Bounds on the lowest ²T₁u and ⁴T₁g levels of three electrons on six charges 5/4 (regular octahedron, R = 1.5 bohr)

Three electrons move in the continuum around fixed point charges: X(1) and X(2) are the poles of a regular octahedron with every edge R, and X(3), X(4), X(5) and X(6) go round its equator, where R = 1.5. In atomic units Ĥ = h₁ + h₂ + h₃ + 1/r₁₂ + 1/r₁₃ + 1/r₂₃, with h = −∇²/2 − (5/4)/r_X(1) − (5/4)/r_X(2) − (5/4)/r_X(3) − (5/4)/r_X(4) − (5/4)/r_X(5) − (5/4)/r_X(6). Energies omit the Coulomb energy among the centres, 12·(25/16)/1.5 + 3·(25/16)/2.121 ≈ 14.710. The point group is Oh, with X(1) at (0, 1.06, 0) and the others placed by symmetry. In each of the sectors ²T₁u (transforming like z) and ⁴T₁g (transforming like xy(x² − y²)), the levels are E₀ ≤ E₁ ≤ …, with each multiplet counted once. Enclose E₀.

Bounds are rounded outwards (lower ones and ρ down, upper ones up). Percentage gaps come from the printed numbers.

The simplest bound unites the centres. With the hydrogen-like g_A = −∇²/2 − 7.5/r_A, h = (1/6)g_X(1) + (1/6)g_X(2) + (1/6)g_X(3) + (1/6)g_X(4) + (1/6)g_X(5) + (1/6)g_X(6), so dropping the repulsion and filling each g's shells gives at least −63.28125 for doublets (1s² 2s) and −42.1875 for quartets (1s 2s 2p). The states of h below −1.26 are counted by the eigenvalues above 1 of its Birman–Schwinger kernel. Expanding that in 1710 Sturmians, with a bound on the rest, shows that eigenvalue number 30 is at most 0.957, so there are only 29: 3×a₁g + 4×t₁u + 2×eg + 2×t₂g + t₂u + a₂u. Gaussian orbitals |i⟩ approximate those, and a₁g + t₂g more allow for correlation. Bounds on their residuals prove h ≥ Σ eᵢ|i⟩⟨i| − 1.26(1 − P), where P projects on all 33. These are the main ones used below, with their radius about the centre of charge and their e:

orbital | √⟨r²⟩ | e
1a₁g | 1.04 | −5.573
1t₁u | 1.33 | −4.227
1eg | 1.59 | −3.162
1t₂g | 1.9 | −2.612
2t₁u | 2.6 | −2.171
3t₁u | 2.5 | −1.799

Without repulsion a configuration has its bare energy, the sum of its e. Bazley's projection restores part of the repulsion: by Cauchy–Schwarz, 1/r₁₂ is at least the operator that is (Q r₁₂ Q)⁻¹ on a set Q of orbital pairs and 0 elsewhere. One use of it is to split Ĥ into pairs, as half the sum of hᵢ + hⱼ + 2/rᵢⱼ. Each term is then above −8.628 (³T₁u) as a triplet and −9.559 (¹A₁g) as a singlet. That gives (3/4)(−8.628 − 9.559) ≥ −13.641 for doublets, which have on average 3/2 pairs of each kind, and (3/2)(−8.628) ≥ −12.942 for quartets, whose three pairs are all triplets. With the three projected repulsions kept together, a state with an electron outside P is only known to lie above the other two electrons' bound plus that electron's −1.26. That is a ceiling on the bounds, at −10.317 − 1.26 = −11.577 for doublets and −9.203 − 1.26 = −10.463 for quartets. With all pairs in Q, the sectors with the lowest bounds are:

sector | lowest configuration | bare | configurations | E₀ ≥
²T₁u | (1a₁g)² 1t₁u | −5.573 − 5.573 − 4.227 = −15.373 | 818 | −13.258
²Eg | (1a₁g)² 1eg | −5.573 − 5.573 − 3.162 = −14.308 | 529 | −12.361
²A₁g | 1a₁g (1t₁u)² | −5.573 − 4.227 − 4.227 = −14.027 | 321 | −12.160
²T₂g | 1a₁g (1t₁u)² | −5.573 − 4.227 − 4.227 = −14.027 | 788 | −12.133
²T₁g | 1a₁g (1t₁u)² | −5.573 − 4.227 − 4.227 = −14.027 | 678 | −11.920
⁴T₁g | 1a₁g (1t₁u)² | −5.573 − 4.227 − 4.227 = −14.027 | 343 | −12.250
⁴T₁u | 1a₁g 1t₁u 1eg | −5.573 − 4.227 − 3.162 = −12.962 | 353 | −11.318
⁴T₂u | 1a₁g 1t₁u 1eg | −5.573 − 4.227 − 3.162 = −12.962 | 330 | −11.271
⁴A₁u | (1t₁u)³ | −4.227 − 4.227 − 4.227 = −12.681 | 106 | −10.905
⁴A₂u | 1a₁g 1t₁u 1t₂g | −5.573 − 4.227 − 2.612 = −12.412 | 127 | −10.872

The next bare energies in ²T₁u are (1a₁g)² 2t₁u at −13.317, 1a₁g 1t₁u 1eg at −12.962 and (1a₁g)² 3t₁u at −12.945. The next bare energies in ⁴T₁g are 1a₁g 1t₁u 2t₁u at −11.971, (1t₁u)² 1eg at −11.616 and 1a₁g 1t₁u 3t₁u at −11.599. With Q limited to pairs of the lowest orbitals (51 s in all), the ceiling and the first two levels' bounds are:

orbitals | ²T₁u ceiling | E₀ ≥ | E₁ ≥ | ⁴T₁g ceiling | E₀ ≥ | E₁ ≥
4 | −11.632 | −13.391 | −12.544 | −10.506 | −12.360 | −11.418
6 | −11.629 | −13.366 | −12.541 | −10.500 | −12.346 | −11.412
7 | −11.605 | −13.335 | −12.517 | −10.487 | −12.327 | −11.399
13 | −11.598 | −13.297 | −12.138 | −10.474 | −12.281 | −11.014
21 | −11.596 | −13.292 | −11.724 | −10.473 | −12.277 | −10.614
29 | −11.588 | −13.276 | −11.705 | −10.468 | −12.263 | −10.597
30 | −11.579 | −13.266 | −11.695 | −10.465 | −12.259 | −10.593
33 | −11.577 | −13.258 | −11.687 | −10.463 | −12.250 | −10.585

For a normalized ψ of K symmetrized correlated Gaussians, λ = ⟨Ĥ⟩ is an upper bound and r = (Ĥ − λ)ψ is the residual. If λ < ρ ≤ E₁, then (Ĥ − E₀)(Ĥ − ρ) ≥ 0, which gives Temple's E₀ ≥ λ − ‖r‖²/(ρ − λ). Even with half its kinetic energy, h is certified to stay above −6.4. So with T the electrons' kinetic energy and any s > 0, Ĥ + c ≥ (T + s)/2 for c = 19.2 + s/2. Dividing the product by Ĥ + c discounts the residual's short wavelengths, and gives the weighted bound E₀ ≥ λ − μ(ρ + c)/(ρ − λ) for a certified μ ≥ 2⟨r|(T + s)⁻¹|r⟩. Both norms are rounded up far enough to cover the rounding of λ.

²T₁u has ρ = −11.687, s = 2 and c = 20.2:

K | λ | ‖r‖² | μ | Temple's bound | weighted bound | seconds
1 | −12.887 | 4.45 | 0.467 | −16.60 | −16.200 | 0.6
2 | −13.068 | 3.93 | 0.224 | −15.92 | −14.449 | 1.3
4 | −13.131 | 3.10 | 0.101 | −15.28 | −13.727 | 3.5
8 | −13.163 | 1.63 | 0.0320 | −14.27 | −13.348 | 10
16 | −13.1734 | 1.04 | 0.0141 | −13.874 | −13.2542 | 27
32 | −13.1782 | 0.617 | 0.00360 | −13.592 | −13.1988 | 99

In the last row ρ − λ = 1.4912, so the weighted bound subtracts 0.00360·8.513/1.4912 ≤ 0.0206.

⁴T₁g has ρ = −10.585, s = 5 and c = 21.7:

K | λ | ‖r‖² | μ | Temple's bound | weighted bound | seconds
1 | −12.016 | 4.22 | 0.257 | −14.97 | −14.013 | 0.5
2 | −12.143 | 3.14 | 0.102 | −14.16 | −12.871 | 1.2
4 | −12.186 | 2.07 | 0.0395 | −13.48 | −12.461 | 3.2
8 | −12.200 | 1.35 | 0.0158 | −13.036 | −12.309 | 9.6
16 | −12.2070 | 0.884 | 0.00501 | −12.753 | −12.2414 | 32
32 | −12.2089 | 0.371 | 0.00148 | −12.438 | −12.2191 | 98

In the last row ρ − λ = 1.6239, so the weighted bound subtracts 0.00148·11.115/1.6239 ≤ 0.0102.

Here are the lower bounds together. In brackets is each one's gap to the best upper bound, relative to the ionization energy (the ion's ground energy, from a separate trial function, less this level's upper bound: −10.281 + 13.178 = 2.897 for ²T₁u) and the mean electron repulsion (1.741 for ⁴T₁g).

method | ²T₁u | ⁴T₁g
united centres | −63.282 (1730%) | −42.188 (1722%)
bare | −15.373 (76%) | −14.027 (104%)
pairs | −13.641 (16%) | −12.942 (42%)
Bazley, 33 orbitals | −13.258 (2.8%) | −12.250 (2.4%)
Temple | −13.592 (14%) | −12.438 (13%)
weighted | −13.1988 (0.71%) | −12.2191 (0.59%)
E₀ ∈ | [−13.1988, −13.1782] | [−12.2191, −12.2089]

⁴T₁g − ²T₁u is in [0.9591, 0.9899], and the first row whose bound on ⁴T₁g proves that order is "pairs". Adding at least 14.709 for the centres puts ²T₁u above 1.510, at least 3.853 above separated centres with one 1s electron on a charge 5/4, one 1s electron on another charge 5/4 and one 1s electron on another charge 5/4 (−25/32 − 25/32 − 25/32 = −2.34375). Adding at least 14.709 for the centres puts ⁴T₁g above 2.489, at least 4.832 above separated centres with one 1s electron on a charge 5/4, one 1s electron on another charge 5/4 and one 1s electron on another charge 5/4. The lowest doublet is ²T₁u, as the same methods give ²Eg ≥ −12.361, ²A₁g ≥ −12.160, ²T₂g ≥ −12.133 and at least −11.920 in every other sector. The lowest quartet is ⁴T₁g, as the same methods give ⁴T₁u ≥ −11.318, ⁴T₂u ≥ −11.271, ⁴A₁u ≥ −10.905 and at least −10.872 in every other sector. The last trial functions have these means, which are not bounds (Σ runs over the electrons or their pairs, and equivalent centres are averaged):

state | kinetic energy | r₁₂ | Σ1/rᵢⱼ | Σ1/r_X(1)
²T₁u | 3.701 | 1.77 | 2.043 | 2.523
⁴T₁g | 4.468 | 1.94 | 1.741 | 2.456